Do 4pπ and 5gσ cross in NaF¹⁹⁺?

An electron in ℝ³ has H = −½Δ − 11/r_A − 9/r_B in atomic units, with A and B fixed R apart. In ξ = (r_A+r_B)/R and η = (r_B−r_A)/R, the level 4pπ has axial angular momentum m = 1, 2 nodes in ξ and no node in η, and 5gσ has m = 0, no node in ξ and 4 nodes in η (the names are those of the united atom). Are their energies E(R) ever equal?

Bounds are rounded outwards (lower ones down, upper ones up). The column "apart by at least" and the percentage come from the printed bounds.

4pπ starts from charge 20's 4p as −25/2 + (165/4)R². At large R, 4pπ becomes A's n = 4 parabolic state with n₁ = 2, n₂ = 0, at −121/32. There it is about −121/32 − 9/R + 108/(11R²).
5gσ starts from charge 20's 5g as −8 − (32/35)R². 1sσ, 2pσ, 3dσ, 4fσ and 5gσ never cross, so at large R they end at −121/2 (n = 1 on A), −81/2 (n = 1 on B), −121/8 (n = 2 on A), −81/8 (n = 2 on B) and −121/18 (n = 3 on A), 5gσ with parabolic numbers n₁ = 0, n₂ = 2. There it is about −121/18 − 9/R − 81/(11R²).
These series put 4pπ lower at small R and 5gσ lower at large R.

With E = −2p²/R², 2r_Ar_B(H−E) is the sum of X = −∂(ξ²−1)∂ + m²/(ξ²−1) + p²(ξ²−1) − 20Rξ on ξ > 1 and Y = −∂(1−η²)∂ + m²/(1−η²) + p²(1−η²) − 2Rη on |η| < 1. 4pπ pairs X's third eigenvalue α with Y's lowest β, and 5gσ the lowest with the fifth. As α + β grows with p and vanishes at the level, a level is above a trial energy exactly when its α + β > 0 there. On Laguerre and Legendre series, X and Y are diagonal plus a sum of squares. Dropping the squares beyond a cut gives exact floors under α and β, and zeroing the coefficients beyond it gives ceilings.
At R = 0.7 and p = 1.48, 4pπ has α ≤ −4.3 and β ≤ 3.7, so α + β ≤ −0.6; 5gσ has α ≥ −20.3 and β ≥ 21.1, so α + β ≥ 0.8. So 4pπ < −2(1.48/0.7)² < 5gσ.
At R = 1 and p = 2.1, 4pπ has α ≥ −4 and β ≥ 5, so α + β ≥ 1; 5gσ has α ≤ −23.1 and β ≤ 22.3, so α + β ≤ −0.8. So 5gσ < −2(2.1/1)² < 4pπ.
Hence they cross between 0.7 and 1. At 1, cuts at N Laguerre and L Legendre terms give:
N | L | 5gσ | 4pπ | apart by at least | time
4 | 6 | [−10.4, −9.2] | [−8.4, −8.3] | 0.8 | 10 ms
4 | 8 | [−9.341, −9.337] | [−8.362, −8.356] | 0.975 | 10 ms

Bisecting [0.7, 1], with cuts that enclose each level to 1/30 of their difference before rounding:
R | 4pπ | 5gσ | lower | N, L (each the larger of the two levels')
0.8 | [−8.93, −8.92] | [−8.74, −8.72] | 4pπ | 5, 7
0.9 | [−8.64, −8.62] | [−9.01, −8.99] | 5gσ | 4, 7
0.85 | [−8.771, −8.770] | [−8.854, −8.852] | 5gσ | 5, 8
0.82 | [−8.862, −8.860] | [−8.777, −8.776] | 4pπ | 5, 8
0.84 | [−8.801, −8.800] | [−8.828, −8.826] | 5gσ | 5, 8
0.83 | [−8.831, −8.830] | [−8.802, −8.800] | 4pπ | 5, 8
0.835 | [−8.8156, −8.8155] | [−8.8136, −8.8135] | 4pπ | 5, 9
0.838 | [−8.807, −8.806] | [−8.822, −8.821] | 5gσ | 5, 9
0.836 | [−8.8126, −8.8125] | [−8.8162, −8.8161] | 5gσ | 5, 9
A crossing lies in [0.835, 0.836], a range of 0.12%. The product RE falls as R grows, by the virial theorem, so the energy there is between 0.836×(−8.8126)/0.835 ≥ −8.824 and 0.835×(−8.8155)/0.836 ≤ −8.804, using long cuts for 4pπ's floor at 0.836 and its ceiling at 0.835.

There, uncertified, 4pπ has kinetic energy 6.31, ⟨ξ⟩ = 2.46 and ⟨η⟩ = 0.22 in its eigenfunctions of X and Y, and 5gσ has 10.94, 2.37 and −0.02, so the slopes differ by 4.63/0.835 ≈ 5.5.

Since RE falls, on a stretch [x, y] the difference 4pπ − 5gσ is at least (y × 4pπ's floor at y − x × 5gσ's ceiling at x)/y:
on [1.41, 2], (1.41×11.3 − 2×6.8)/2 ≥ 1.16;
on [1.17, 1.41], (1.17×10.1 − 1.41×7.6)/1.41 ≥ 0.780;
on [1.05, 1.17], (1.05×9.5 − 1.17×8)/1.17 ≥ 0.525;
on [1, 1.05], (1×9.3 − 1.05×8.3)/1.05 ≥ 0.557.
That excludes a crossing from 1 to 2.